Cutting a C₂₁H₁₅ anion with four hexagons into fragments: lower bounds in the Hubbard model

The neutral parent is C₂₁H₁₅, with the SMILES [CH2]c1ccc2cc3ccc4cc(C=C)ccc4c3cc2c1. Its 21 carbons, numbered in that order, have one π orbital each, and the 24 bonds are 1–2–…–14, 15–16–…–21, 2–21, 5–20, 7–18, 10–17 and 12–15. The Hamiltonian is H = −t Σ hᵢⱼ + U Σ nᵢ↑nᵢ↓, where hᵢⱼ = Σσ (c†ᵢσ cⱼσ + h.c.) hops along a bond. Here t = 1 and U = 4, so energies are in units of t.

We bound E₀, the lowest energy of this finite lattice model with 22 π electrons, using interacting pieces of at most six atoms.

Bounds are rounded outwards (lower ones down, upper ones up). Gaps and percentages come from the printed numbers.

From above, the best determinant found, with Sᶻ = 1, gives −7.862 and a matrix-product state of bond dimension 300 gives E₀ ≤ −10.659, with a hopping energy of −23.1. For a lower bound, put xᵢ = nᵢ − 1 and qᵢ = xᵢ²/2. Since Σxᵢ = 1, the on-site terms equal 4Σqᵢ + 2, and any multiple μ(Σxᵢ − 1) can be subtracted. If H is cut into pieces, E₀ is at least the sum of their lowest eigenvalues, each taken over all electron numbers N and spins S (Anderson's bound).

Start with the bonds. Each term is shared equally among those of the 24 pieces that contain it. Here μ = 1.8, which leaves a constant of 3.8. Like pieces share a row.

piece | how many | N, S | energy ≥
−h₁₂ + 4q₁ + (4/3)q₂ − 1.8x₁ − 0.6x₂ | 1 | 2, 0 | −1.160
−h₂₃ + (4/3)q₂ + 2q₃ − 0.6x₂ − 0.9x₃ | 15 | 2, 0 | −1.343
−h₃₄ + 2(q₃ + q₄) − 0.9(x₃ + x₄) | 3 | 2, 0 | −1.237
−h₅,₂₀ + (4/3)(q₅ + q₂₀) − 0.6(x₅ + x₂₀) | 4 | 2, 0 | −1.442
−h₁₃,₁₄ + 2q₁₃ + 4q₁₄ − 0.9x₁₃ − 1.8x₁₄ | 1 | 2, 0 | −1.042

So E₀ ≥ 3.8 − 1.160 − 15×1.343 − 3×1.237 − 4×1.442 − 1.042 = −28.026. The pieces' ground states disagree: ⟨q₁₃⟩ is 0.111 in {13, 14} but 0.156 in {12, 13} (the trial state has 0.098). Moving a little of a term to the piece where it contributes the higher energy raises the sum.

The next table tunes the shares, then adds a free-electron piece that spans the whole graph (its minimum is −Σ|one-electron levels|), and then lets overlapping pieces trade terms Sᵢ·Sⱼ, xᵢxⱼ and longer hops that cancel in the sum. Each entry has its own tuned μ. A piece that lies inside a larger one is dropped. A linking piece is a bond that those rings miss, with its neighbours if that makes at most six.

pieces | how many | atoms in each | equal | tuned | free piece | trades | gap/hopping energy | seconds
bonds | 24 | 2 | −27.84 | −27.55 | −19.80 | −19.80 | 40% | 5.9
stars (an atom and its neighbours) | 19 | 3–4 | −15.66 | −13.78 | −13.78 | −13.67 | 13% | 9.5
connected triples | 35 | 3 | −18.01 | −16.61 | −16.03 | −15.71 | 22% | 18
hexagons with linking pieces | 6 | 4–6 | −14.48 | −13.97 | −13.81 | −13.56 | 13% | 22
connected sets of four | 57 | 4 | −17.41 | −13.54 | −13.54 | −13.07 | 10% | 120
bonds with all their neighbours | 22 | 4–6 | −15.23 | −12.89 | −12.89 | −12.39 | 7.5% | 78

For the bonds with all their neighbours, the three steps remove 51%, 0% and 11% of the equal shares' gap. The connected sets of four end above the hexagons with linking pieces, although the latter have up to six atoms.

Here is a whole certificate on the hexagons with linking pieces, with the shares from the column “free piece” rounded. Here μ = 1.1, which leaves a constant of 3.1. A piece's slack is its mean in the trial state less its bound.

piece | copies | N, S | energy ≥ | slack
−h₁₂ − 0.5(h₂₃ + h₂,₂₁) + 4q₁ + 3q₂ + 0.6q₃ + 0.4q₂₁ − 1.1x₁ − 0.7x₂ − 0.2x₃ − 0.1x₂₁ | 1 | 4, 1 | −1.299 | 0.132
−0.5(h₂₃ + h₂,₂₁) − (h₃₄ + h₄₅) − 0.6h₅,₂₀ − 0.8h₂₀,₂₁ + q₂ + 3.4q₃ + 4q₄ + 2.2q₅ + 2.3q₂₀ + 3.6q₂₁ − 0.4x₂ − 0.9x₃ − 1.1x₄ − 0.6(x₅ + x₂₀) − x₂₁ | 1 | 6, 0 | −2.918 | 0.559
−0.9(h₅₆ + h₆₇) − 0.3(h₅,₂₀ + h₇,₁₈) − 0.7h₁₈,₁₉ − 0.8h₁₉,₂₀ + 1.8(q₅ + q₁₈) + 4(q₆ + q₁₉) + 1.9q₇ + 1.7q₂₀ − 0.5(x₅ + x₂₀) − 1.1(x₆ + x₁₉) − 0.4(x₇ + x₁₈) | 1 | 6, 0 | −2.607 | 0.639
−0.9h₇₈ − 0.5(h₇,₁₈ + h₁₇,₁₈) − h₈₉ − 0.8h₉,₁₀ − 0.4h₁₀,₁₇ + 2.1q₇ + 4(q₈ + q₉) + 1.8q₁₀ + 1.7q₁₇ + 2.2q₁₈ − 0.7(x₇ + x₁₈) − 1.1(x₈ + x₉) − 0.6(x₁₀ + x₁₇) | 1 | 6, 0 | −2.639 | 0.643
−0.8(h₁₀,₁₁ + h₁₆,₁₇) − 0.4h₁₀,₁₇ − 0.6(h₁₁,₁₂ + h₁₂,₁₅) − h₁₅,₁₆ + 2.2q₁₀ + 3.5q₁₁ + 1.4q₁₂ + 3.3q₁₅ + 4q₁₆ + 2.3q₁₇ − 0.5(x₁₀ + x₁₇) − x₁₁ − 0.6x₁₂ − 0.9x₁₅ − 1.1x₁₆ | 1 | 6, 0 | −2.682 | 0.420
−0.4(h₁₁,₁₂ + h₁₂,₁₅) − (h₁₂,₁₃ + h₁₃,₁₄) + 0.5q₁₁ + 2.6q₁₂ + 4(q₁₃ + q₁₄) + 0.7q₁₅ − 0.1x₁₁ − 0.5x₁₂ − 1.1(x₁₃ + x₁₄) − 0.2x₁₅ | 1 | 6, 0 | −1.807 | 0.179
−0.1(h₅₆ + h₅,₂₀ + h₆₇ + h₇₈) − 0.2(h₇,₁₈ + h₉,₁₀ + h₁₀,₁₁ + h₁₀,₁₇ + h₁₆,₁₇ + h₁₉,₂₀ + h₂₀,₂₁) − 0.5h₁₇,₁₈ − 0.3h₁₈,₁₉ | 1 | free | −3.092 | 0.713

So E₀ ≥ 3.1 − 1.299 − 2.918 − 2.607 − 2.639 − 2.682 − 1.807 − 3.092 = −13.944. The slacks add up to 3.285, which is this certificate's gap, and 22% of that lies in the free piece. The best entry in the table of all the cuts gives −12.39 ≤ E₀ ≤ −10.659.